Order of two Bloch levels at k = (1/2, 0, 1/2) in a rhombohedral lattice with space group R3̄m

A particle in the infinite continuum has H = −∇² + V, with

V = −0.2 C₁ + 0.1 C₂
C₁ = cos 3z
C₂ = cos(x − 2z) + cos(y + 2z) + cos(x − y + 2z)

The coordinates are the phases bᵢ·r of the conventional cell's reciprocal basis, so ∇² = ∂x² + ∂x∂y + ∂y² + 0.1∂z², with energies in units of ħ²b₁²/2m. Reciprocal vectors G = (h, j, l) have integer entries with j + l − h divisible by 3, and |G|² = h² + hj + j² + 0.1l².

At Bloch vector k = (1/2, 0, 1/2), sector A is even under (x, y, z) → (x, x − y, z) and (−x, −x + y, −z). Sector B is even under (x, x − y, z), and odd under (−x, −x + y, −z). Bound their lowest levels, E_A and E_B, and Δ = E_B − E_A.

Bounds are rounded outwards (lower ones down, upper ones up). Percentages and bounds on Δ come from the printed numbers.

Term by term V ≥ −(0.2×1 + 0.1×3) = −0.5, and subdividing the cell proves V ≥ v = −0.405.

Sector A has symmetrized waves of kinetic energy 0.275, 0.875, 0.975, …, of which ten are needed.

function | kinetic energy t | mean square
f₁ = cos(x/2 + z/2) | 0.275 | 1/2
f₂ = cos(x/2 − 5z/2) | 0.875 | 1/2
f₃ = cos(x/2 − y) cos(3z/2) | 0.975 | 1/4
f₄ = cos(x/2 + 7z/2) | 1.475 | 1/2
f₅ = cos(3x/2 − y + 5z/2) + cos(x/2 + y + 5z/2) | 2.375 | 1
f₆ = cos(3x/2 + 3z/2) | 2.475 | 1/2
f₇ = cos(3x/2 − 3z/2) | 2.475 | 1/2
f₈ = cos(x/2 − 11z/2) | 3.275 | 1/2
f₉ = cos(x/2 + 13z/2) | 4.475 | 1/2
f₁₀ = cos(3x/2 − y + 11z/2) + cos(x/2 + y + 11z/2) | 4.775 | 1

C₁f₁ = (1/2) f₂ + (1/2) f₄
C₂f₁ = (1/2) f₂ + f₃ + (1/2) f₅ + (1/2) f₇
Vf₁ = −0.05 f₂ + 0.1 f₃ − 0.1 f₄ + 0.05 f₅ + 0.05 f₇
C₁f₄ = (1/2) f₁ + (1/2) f₉
C₂f₄ = f₃ + (1/2) f₆ + (1/2) f₈ + (1/2) f₁₀
Vf₄ = −0.1 f₁ + 0.1 f₃ + 0.05 f₆ + 0.05 f₈ − 0.1 f₉ + 0.05 f₁₀

So f₁ has energy θ = 0.275, and squared couplings (after normalization) w₂ = 0.05² = 0.0025, w₃ = 0.1²/2 = 0.005, w₄ = 0.1² = 0.01, w₅ = 0.05²×2 = 0.005 and w₇ = 0.05² = 0.0025. Orthogonal to f₁ and f₄, H ≥ t + v ≥ 0.875 − 0.405 = 0.47. So E = 0.2344 is a lower bound if the Schur complement of H − E on f₁ and f₄ is nonnegative. Each other function lowers that by at most the product of its couplings over t + v − E, which leaves 1/2 × [[a, b], [b, c]], with
a = 0.0406 − 0.0025/0.2356 − 0.005/0.3356 − 0.005/1.7356 − 0.0025/1.8356 ≥ 0.01084
c = 1.2406 − 0.005/0.3356 − 0.0025/1.8356 − 0.0025/2.6356 − 0.01/3.8356 − 0.005/4.1356 ≥ 1.21957
|b| = |−0.1 − 0.005/0.3356| ≤ 0.1149
As a > 0 and ac ≥ b², E_A ≥ 0.2344. From above, f₁ + u f₄ has energy (0.275 − 0.2 u + 1.475 u²)/(1 + u²), and u = 0.083 gives E_A ≤ 0.2668.

Sector B starts at t = 0.275, 0.875, 0.975, …, of which ten are needed.

function | t | mean square
g₁ = sin(x/2 + z/2) | 0.275 | 1/2
g₂ = sin(x/2 − 5z/2) | 0.875 | 1/2
g₃ = cos(x/2 − y) sin(3z/2) | 0.975 | 1/4
g₄ = sin(x/2 + 7z/2) | 1.475 | 1/2
g₅ = sin(3x/2 − y − z/2) + sin(x/2 + y − z/2) | 1.775 | 1
g₆ = sin(3x/2 − y + 5z/2) + sin(x/2 + y + 5z/2) | 2.375 | 1
g₇ = sin(3x/2 − 3z/2) | 2.475 | 1/2
g₈ = cos(x/2 − y) sin(9z/2) | 2.775 | 1/4
g₉ = sin(x/2 − 11z/2) | 3.275 | 1/2
g₁₀ = sin(3x/2 − 9z/2) | 4.275 | 1/2

C₁g₁ = (1/2) g₂ + (1/2) g₄
C₂g₁ = −(1/2) g₂ − g₃ + (1/2) g₆ + (1/2) g₇
Vg₁ = −0.15 g₂ − 0.1 g₃ − 0.1 g₄ + 0.05 g₆ + 0.05 g₇
C₁g₂ = (1/2) g₁ + (1/2) g₉
C₂g₂ = −(1/2) g₁ + (1/2) g₅ − g₈ + (1/2) g₁₀
Vg₂ = −0.15 g₁ + 0.05 g₅ − 0.1 g₈ − 0.1 g₉ + 0.05 g₁₀

Here θ = 0.275, and w₂ = 0.15² = 0.0225, w₃ = 0.1²/2 = 0.005, w₄ = 0.1² = 0.01, w₆ = 0.05²×2 = 0.005 and w₇ = 0.05² = 0.0025. Keeping g₁ and g₂, with E = 0.21 below 0.975 − 0.405:
a = 0.065 − 0.005/0.36 − 0.01/0.86 − 0.005/1.76 − 0.0025/1.86 ≥ 0.0352
c = 0.665 − 0.005/1.16 − 0.005/2.16 − 0.01/2.66 − 0.0025/3.66 ≥ 0.6539
b = −0.15
As a > 0 and ac ≥ b², E_B ≥ 0.21. From above, g₁ + u g₂ has energy (0.275 − 0.3 u + 0.875 u²)/(1 + u²), and u = 0.24 gives E_B ≤ 0.240.

So far −0.0568 ≤ Δ ≤ 0.0056, which leaves the order open. Now let P project on a sector's n functions of least kinetic energy, listed above or not. Ritz's upper bound ignores the rest. Schur's lower bound keeps the couplings to them, but lowers V to −0.405 among them. Aronszajn's lowers W = V + 0.405 ≥ 0 to WP(PWP)⁻¹PW, and also bounds the second level, which Temple's inequality needs.

sector | n | Ritz (upper) | Schur | Aronszajn | Temple | (upper − best lower)/splitting | time
A | 1 | 0.275 | 0.233 | 0.236 | 0.153 | 147% | 4 ms
A | 3 | 0.263 | 0.244 | 0.245 | 0.229 | 68% | 4 ms
A | 8 | 0.24992 | 0.24967 | 0.24968 | 0.24885 | 0.90% | 4 ms
A | 19 | 0.24970660 | 0.24970568 | 0.24970569 | 0.24969702 | 0.0034% | 5 ms
A | 43 | 0.24970575 | 0.24970573 | 0.24970573 | 0.24970560 | 7.5×10⁻⁵% | 8 ms
B | 1 | 0.275 | 0.171 | 0.189 | 0.103 | 323% | 4 ms
B | 3 | 0.234 | 0.219 | 0.219 | 0.207 | 56% | 4 ms
B | 8 | 0.22367 | 0.22300 | 0.22302 | 0.22115 | 2.4% | 4 ms
B | 19 | 0.2231018 | 0.2230998 | 0.2230998 | 0.2230849 | 0.0075% | 5 ms
B | 43 | 0.22309998 | 0.22309996 | 0.22309996 | 0.22309986 | 7.5×10⁻⁵% | 7 ms

Hence −0.02660579 ≤ Δ ≤ −0.02660575, and B is lower. Among all the levels at this k (uncertified), E_A is band 2 and E_B is band 1.

First-order perturbation theory gives Δ = 0, missing the splitting. Second order gives 0.275 − 0.0025/0.6 − 0.005/0.7 − 0.01/1.2 − 0.005/2.1 − 0.0025/2.2 ≈ 0.25184 for A, which is provably too high, by about 8.0% of |Δ|. For B it gives 0.275 − 0.0225/0.6 − 0.005/0.7 − 0.01/1.2 − 0.005/2.1 − 0.0025/2.2 ≈ 0.21851, which is provably too low, by about 17% of |Δ|.

Against E_B ≈ 0.2231000, at n = 8 the Ritz value, 0.2236665, is 0.0005665 too high and the Schur bound, 0.2230034, is 0.0000966 too low. The omitted part of the state has mean kinetic energy 3.1 and mean potential 0.01 (uncertified), where the bound assumes −0.405. Giving every omitted function the least of their kinetic energies, 2.775, makes the Schur bound 0.2228682, which multiplies its error by 2.4. Using the floor −0.5 instead makes the Schur bound 0.2229767, which multiplies its error by 1.3.